Handy–Bessis bounds for the potential −2/r + r (four dimensions, ℓ = 3)

A particle in four dimensions has H = ½p² + V(r), with V = −2/r + r and ħ = m = 1. Its angular momentum is ℓ = 3. Bound the lowest level of this sector, E₀.

Bounds, including derived ones, are rounded outwards (lower ones down, upper ones up). Widths and widening factors come from the printed numbers.

The reduced radial function u obeys −0.5u″ + Uu = Eu, with U = 7.875r⁻² − 2r⁻¹ + r, and vanishes at the origin like r^(9/2). The lowest state has no node, so μₜ = ∫rᵗ Gu dr, with G = r^(9/2), are the moments of a positive measure. For a test function Gh, (H − E)Gh = GR with
  R = −0.5h″ − 4.5r⁻¹h′ + (r − 2r⁻¹ − E)h.
At E = E₀, ∫GRu dr = 0. Taking h = rᵗ gives
  μₜ₊₁ − Eμₜ − 2μₜ₋₁ − 0.5t(t + 8)μₜ₋₂ = 0
With μ₀ = 1, in terms of E and μ₁,
  μ₋₁ = −0.5E + 0.5μ₁
  μ₂ = 2 − 2.25E + 2.25μ₁ + Eμ₁
  μ₃ = 10 + 2E − 2.25E² + 2μ₁ + 2.25Eμ₁ + E²μ₁
  μ₄ = 4 + 5.5E + 2E² − 2.25E³ + 21μ₁ + 4Eμ₁ + 2.25E²μ₁ + E³μ₁
  μ₅ = 68 − 46E + E² + 2E³ − 2.25E⁴ + 58μ₁ + 49.5Eμ₁ + 6E²μ₁ + 2.25E³μ₁ + E⁴μ₁

Their Hankel matrix must be positive, also when weighted by r⁻¹. For instance,
  μ₂ − μ₁² = 2 − 2.25E + 2.25μ₁ + Eμ₁ − μ₁² ≥ 0
  μ₁μ₃ − μ₂² = (−64 + 144E − 81E² + 16μ₁ + 130Eμ₁ + 36E²μ₁ − 49μ₁² − 36Eμ₁²)/16 ≥ 0
Where that fails, some h has R > 0, which the integral above forbids at E₀. At E = 3.47,
  h = r⁷ + 200r⁶ − 7000r⁵ + 96500r⁴ − 703000r³ + 2883000r² − 6341000r + 5867400
  h′ = 7r⁶ + 1200r⁵ − 35000r⁴ + 386000r³ − 2109000r² + 5766000r − 6341000
  h″ = 42r⁵ + 6000r⁴ − 140000r³ + 1158000r² − 4218000r + 5766000
  R = r⁸ + 196.53r⁷ − 7696r⁶ + 120337.5r⁵ − 1032255r⁴ + 5356910r³ − 17255010r² + 33704170r − 36507878 + 16799700r⁻¹
R is positive for r > 0, with minimum 650 at r ≈ 3.39. As h > 0 too, the local energy E + R/h exceeds E, and E₀ > 3.47 (Barta).
At E = 4.2,
  h = r⁷ + 300r⁶ − 9000r⁵ + 100000r⁴ − 504000r³ + 920000r² + 1000000r − 4130000
  h′ = 7r⁶ + 1800r⁵ − 45000r⁴ + 400000r³ − 1512000r² + 1840000r + 1000000
  h″ = 42r⁵ + 9000r⁴ − 180000r³ + 1200000r² − 3024000r + 1840000
  R = r⁸ + 295.8r⁷ − 10262r⁶ + 137147.5r⁵ − 918600r⁴ + 3129300r³ − 4256000r² − 1854000r + 6146000 + 3760000r⁻¹
R is positive for r > 0, with minimum 2600 at r ≈ 3.77. Here h changes sign at r ≈ 4.49. Kept only where h < 0, so that hR < 0, the test function is a trial state of energy below E, so E₀ < 4.2.
The table has the best bounds found as more moments are used, each with an exactly checked h. Diagonalization guides the search for E. The interval's width is relative to the first excitation energy in this sector, E₁ − E₀ ≈ 1.07.

moments up to | matrix size | E₀ | width | seconds
r² | 2 | none | — | 0.02
r⁴ | 3 | [1.83, 5.54] | 3.5 | 0.05
r⁶ | 4 | [3.15, 5.54] | 2.2 | 0.04
r⁸ | 5 | [3.491, 4.02] | 0.49 | 0.03
r¹⁰ | 6 | [3.520, 3.60] | 0.075 | 0.04
r¹² | 7 | [3.524, 3.5341] | 0.0094 | 0.05
r¹⁴ | 8 | [3.5291, 3.5322] | 0.0029 | 0.06
r¹⁶ | 9 | [3.53157, 3.53189] | 3.0×10⁻⁴ | 0.07
r²⁰ | 11 | [3.531675, 3.5316842] | 8.6×10⁻⁶ | 0.09
r²⁴ | 13 | [3.53168037, 3.53168063] | 2.4×10⁻⁷ | 0.1

With moments up to r¹⁰: leaving out the matrix weighted by r⁻¹ widens the interval to [3.520, 3.67], by a factor of 1.9. Any positive factor may multiply both the measure and the test function, which changes the recursion. With moments up to r¹⁰, and factors scaled to the diagonalized state's size:

factor | E₀ | width
exp(−0.8r) | [3.5287, 3.5329] | 0.0039
exp(−2r) | [3.53150, 3.53184] | 3.2×10⁻⁴
exp(−5r) | [3.38, 3.570] | 0.18

With the factor exp(−2r),
  R = −0.5h″ + (2 − 4.5r⁻¹)h′ + (r − 2 + 7r⁻¹ − E)h
  μₜ₊₁ − [2 + E]μₜ + (2t + 7)μₜ₋₁ − 0.5t(t + 8)μₜ₋₂ = 0
At E = 3.522,
  h = r⁵ + 20r⁴ − 320r³ + 1130r² − 680r + 760
  h′ = 5r⁴ + 80r³ − 960r² + 2260r − 680
  h″ = 20r³ + 240r² − 1920r + 2260
  R = r⁶ + 14.478r⁵ − 413.44r⁴ + 3164.54r³ − 11559.86r² + 22224.96r − 21616.72 + 8380r⁻¹
R is positive for r > 0, with minimum 2.3 at r ≈ 2.56. Also h > 0, so E₀ > 3.522.
At E = 3.533,
  h = r⁷ + 200r⁶ − 3500r⁵ + 21000r⁴ − 49230r³ + 44600r² − 85400r − 7800
  h′ = 7r⁶ + 1200r⁵ − 17500r⁴ + 84000r³ − 147690r² + 89200r − 85400
  h″ = 42r⁵ + 6000r⁴ − 70000r³ + 252000r² − 295380r + 89200
  R = r⁸ + 194.467r⁷ − 4585.6r⁶ + 44113r⁵ − 233323r⁴ + 745739.59r³ − 1476161.8r² + 1767613.2r − 1171442.6 + 329700r⁻¹
R is positive for r > 0, with minimum 10 at r ≈ 2.13. Here h changes sign at r ≈ 5.70, so E₀ < 3.533.

moments up to | E₀ with this factor | width | seconds
r² | ≥ 3.35 | — | 0.02
r⁴ | [3.37, 3.59] | 0.21 | 0.03
r⁶ | [3.524, 3.561] | 0.035 | 0.04
r⁸ | [3.5292, 3.5326] | 0.0032 | 0.04
r¹⁰ | [3.53150, 3.53184] | 3.2×10⁻⁴ | 0.05
r¹² | [3.531673, 3.531720] | 4.4×10⁻⁵ | 0.05
r¹⁴ | [3.531675, 3.5316811] | 5.7×10⁻⁶ | 0.06
r¹⁶ | [3.53168038, 3.53168094] | 5.2×10⁻⁷ | 0.07
r²⁰ | [3.53168048, 3.53168050] | 1.9×10⁻⁸ | 0.1

E₀ is concave in the coefficient of r⁻¹ in V, with slope ⟨r⁻¹⟩. The same method gives E₀ ≥ 3.4497295 at −2.2 and E₀ ≥ 3.6128246 at −1.8. The chords to E₀ ≤ 3.53168050 at −2 put ⟨r⁻¹⟩ in [0.4057, 0.4098], and diagonalization gives 0.4077.

Perturbation theory about the Coulomb potential −9/r, whose lowest state is r^(9/2) exp(−2r), multiplies that state by 1 + h₁ + h₂ + …, with
  h₁ = (56r − 9r²)/36
  h₂ = (11419r² − 3816r³ + 324r⁴)/10368
Its partial sums, of the terms as rounded, compare with the best bounds on E₀ as follows.

order | energy term | sum | (sum − nearer bound)/(E₁ − E₀)
0 and 1 | 65/18 ≈ 3.6111 | 3.6111 | 0.074
2 | −647/5184 ≈ −0.1248 | 3.4863 | −0.042
3 | 6145/82944 ≈ 0.0741 | 3.5604 | 0.027
4 | ≈ −0.0501 | 3.5103 | −0.020
5 | ≈ 0.0465 | 3.5568 | 0.023
6 | ≈ −0.0749 | 3.4819 | −0.047

Let E* be the lowest level for ℓ = 4. With test functions r^(11/2) exp(−2r) h,
  R = −0.5h″ + (2 − 5.5r⁻¹)h′ + (r − 2 + 9r⁻¹ − E)h
  μₜ₊₁ − [2 + E]μₜ + (2t + 9)μₜ₋₁ − 0.5t(t + 10)μₜ₋₂ = 0
  μ₋₁ = (2 + E − μ₁)/9
  μ₂ = (−176 + 11E + 25μ₁ + 18Eμ₁)/18
  μ₃ = (−136 − 154E + 11E² − 184μ₁ + 61Eμ₁ + 18E²μ₁)/18
At E = 4.2,
  h = r⁵ + 300r⁴ − 3850r³ + 14500r² − 14000r + 10800
  h′ = 5r⁴ + 1200r³ − 11550r² + 29000r − 14000
  h″ = 20r³ + 3600r² − 23100r + 29000
  R = r⁶ + 293.8r⁵ − 5691r⁴ + 43432.5r³ − 170050r² + 361175r − 394960 + 174200r⁻¹
R is positive for r > 0, with minimum 10 at r ≈ 2.98. Also h > 0, so E* > 4.2.
At E = 4.25,
  h = r⁵ − 30r⁴ + 300r³ − 800r² − 700r + 700
  h′ = 5r⁴ − 120r³ + 900r² − 1600r − 700
  h″ = 20r³ − 360r² + 1800r − 1600
  R = r⁶ − 36.25r⁵ + 506.5r⁴ − 3222.5r³ + 9640r² − 11175r − 2475 + 10150r⁻¹
R is positive for r > 0, with minimum 1.5 at r ≈ 3.95. Here h changes sign at r ≈ 0.639 and 5.44, so E* < 4.25.
Moments up to r²⁰ put E* in [4.20929378, 4.20929380], and E* − E₀ in [0.67761328, 0.67761332].